Sums of squares for the gap of a 5-state chain with a matrix-product ground state

On an infinite chain with the states |0⟩, |1⟩, |2⟩, |3⟩, |4⟩, Ω has amplitudes ⋯A(s₁)A(s₂)⋯, where
A(0) = [[0,2,0], [0,0,2], [1,0,0]]
A(1) = [[1,0,0], [0,1,0], [0,0,2]]
A(2) = [[2,0,0], [0,0,0], [0,0,0]]
A(3) = [[0,0,2], [1,0,0], [0,0,0]]
A(4) = [[0,0,1], [0,0,0], [0,2,0]]
In H = Σhᵢ, each h projects 2 adjacent sites on the kernel of their density matrix in Ω. Bound the bulk gap Δ.

All bounds are rounded outwards (lower ones down, upper ones up). The percentage width comes from the printed bounds, as does the factor after “at least”, which is rounded down.

The entries of A(s₁)A(s₂) give the 2-site states that occur in Ω:
(1,1): 2|03⟩ + |11⟩ + 2|12⟩ + 2|21⟩ + 4|22⟩ + 2|30⟩ + |40⟩
(1,2): 2|01⟩ + 2|10⟩ + 4|20⟩ + 4|34⟩ + 2|44⟩
(1,3): 4|00⟩ + 2|13⟩ + |14⟩ + 4|23⟩ + 2|24⟩ + 4|31⟩ + 2|41⟩
(2,1): 2|00⟩ + |13⟩ + |31⟩ + 2|32⟩
(2,2): 4|04⟩ + |11⟩ + 2|30⟩
(2,3): 4|01⟩ + 2|10⟩ + 2|33⟩ + |34⟩
(3,1): |01⟩ + 2|02⟩ + 2|10⟩ + 2|43⟩
(3,2): 2|00⟩ + 4|14⟩ + 2|41⟩
(3,3): 2|03⟩ + |04⟩ + 4|11⟩ + 4|40⟩
They span 9 of 25 dimensions. Products of length 2 span all 3×3 matrices and 3 sites have exactly 9 zero-energy states. So on any longer stretch those differ only by their end indices, and Ω is the infinite chain's only one. The range of h, split into the parts P that it does not mix, is the orthogonal complement, spanned by these vectors:
P₁: |42⟩
P₂: |13⟩ + |24⟩ − |31⟩; |00⟩ − |24⟩ − |32⟩ − |41⟩; |13⟩ + |23⟩ − |24⟩ − |31⟩; |13⟩ − |23⟩ − |24⟩ + |31⟩ − |32⟩; 2|00⟩ − |13⟩ − 2|14⟩ − |23⟩ − |31⟩ − |32⟩ + 2|41⟩
P₃: |02⟩ − |43⟩; |02⟩ − |10⟩ + |33⟩ + |44⟩; |10⟩ − |20⟩ − |33⟩ − |43⟩ + |44⟩; |10⟩ + |20⟩ − 2|34⟩ − |43⟩ + |44⟩; 2|01⟩ + |02⟩ − 2|10⟩ − 2|33⟩
P₄: |12⟩ − |21⟩; |12⟩ + |21⟩ − |22⟩; 2|11⟩ + |12⟩ − |30⟩ − 2|40⟩; 4|03⟩ − |21⟩ − |22⟩ − 2|40⟩; |03⟩ − 2|04⟩ + 2|11⟩ − |12⟩ − |21⟩ − |22⟩ + 3|30⟩ − 2|40⟩

The transfer map E(X) = ΣA(s)XA(s)ᵀ is [[5,4,5], [1,1,4], [1,4,4]] on X₁₁,X₂₂,X₃₃ and [[1,4,2], [0,2,2], [2,2,2]] on X₁₂,X₂₃,X₃₁ (likewise transposed). From (x − 9)(x² − x − 5)(x³ − 5x² − 8)² = 0 its top eigenvalue is λ = 9, with left eigenvector L = diag(3, 5, 7) and right R = diag(8, 3, 4). The next in modulus is 5.29, so the correlation length is 1.88.

One site has density matrix [[172,0,0,0,0], [0,151,48,0,0], [0,48,96,0,0], [0,0,0,88,24], [0,0,0,24,96]]/603. A single mode Σₓe^(ikx)(Oₓ − ⟨O⟩)Ω is orthogonal to Ω, so Δ is at most its energy f/S, where f and S are the Fourier sums over all x of ⟨O₀†HOₓ⟩ and of the connected Cₓ = ⟨O₀†Oₓ⟩. Cₓ and S come from unrounded values. The 9 best distinct bounds from the |s⟩⟨t|, with k the best multiple of π/2 or π/3 for each O:
O | ⟨O⟩ | C₀, C₁, C₂ | f | k | S | Δ ≤
|0⟩⟨1| | 0 | 151/603, 308/5427, 68/1809 | 0.2550 − 0.0003583 cos k | 0 | 0.5486 | 0.465
|0⟩⟨2| | 0 | 32/201, 0, 0.00786 | 0.1859 − 0.02057 cos k | 0 | 0.2035 | 0.813
|0⟩⟨3| | 0 | 88/603, 32/1809, 0.0138 | 0.1474 − 0.004468 cos k | 0 | 0.2501 | 0.572
|0⟩⟨4| | 0 | 32/201, 112/5427, 0.0121 | 0.1878 − 0.005035 cos k | 0 | 0.2650 | 0.690
|1⟩⟨0| | 0 | 172/603, 308/5427, 68/1809 | 0.354 + 0.00994 cos k | 0 | 0.583 | 0.625
|1⟩⟨3| | 0 | 88/603, 136/5427, 0.00999 | 0.18757 + 0.017748 cos k | 0 | 0.24678 | 0.832
|1⟩⟨4| | 0 | 32/201, 64/1809, 0.0178 | 0.1939 + 0.02815 cos k | 0 | 0.3072 | 0.723
|2⟩⟨2| | 32/201 | 0.134, 0.0454, 0.0140 | 0.1297 + 0.02283 cos k | 0 | 0.2652 | 0.576
|4⟩⟨1| | 0 | 151/603, 64/1809, 0.0178 | 0.2849 + 0.008700 cos k | 0 | 0.3984 | 0.737
Optimizing a plane wave of one tensor B that replaces the A's on 1, 2, 3 sites (36, 180, 900 parameters, 7 s) gives Δ ≤ 0.0914, 0.0859, 0.0851 at k = 0.

Lower bounds. Let εₘ be the least nonzero level of m consecutive terms with open ends. Terms more than 1 apart commute, so their products are ≥ 0, and ‖h‖ ≤ 1. Squaring the block and adding its translates, as Knabe did, then gives Δ ≥ (mεₘ − 1)/(m − 1), which no length below makes positive. More flexibly, a semidefinite program makes Σᵢⱼhᵢhⱼ/(m − |i − j|) − γΣhᵢ/m + Y⊗1 − 1⊗Y ≥ 0 on the block, where Y acts on the excited states of m − 1 terms, within each class of strings that they connect. Over all translates Y cancels and only distant products are missing, so H² ≥ γH and Δ ≥ γ.
m | largest matrix | εₘ ≥ | unknowns in Y | γ | seconds
2 | 42 | 0.2318 | 46 | fails (≈ −0.23) | 0.06
3 | 209 | 0.1867 | 2301 | 0.0547 | 6

What mattered at m = 3. Each version of that inequality is limited by a worst block state (uncertified), whose products at distance 0, 1, … add up to about the best γ, in units of its energy. With Y = 0 it has 23, 51, 26% of its energy on successive terms, whereas Y forces equal shares.
version | % of its energy in the leading parts of h | products by distance | γ
Y = 0 | P₃: 42, P₂: 30, P₄: 23, P₁: 5 | 1.000, −1.224, 0.021 | none
no products beyond distance 1 | P₃: 37, P₄: 31, P₂: 28, P₁: 4 | 1.000, −1.050 | none
full | P₃: 35, P₄: 32, P₂: 28, P₁: 5 | 1.0000, −0.9808, 0.0355 | 0.0547
The best trial state puts 2, 28, 40, 30% of its energy in P₁, P₂, P₃, P₄.

So 0.0547 ≤ Δ ≤ 0.0851, a width of 36% of the upper bound. The level ε₃ exceeds Δ by a factor of at least 2.1. A ring of 6 sites has gap 0.0808 (uncertified).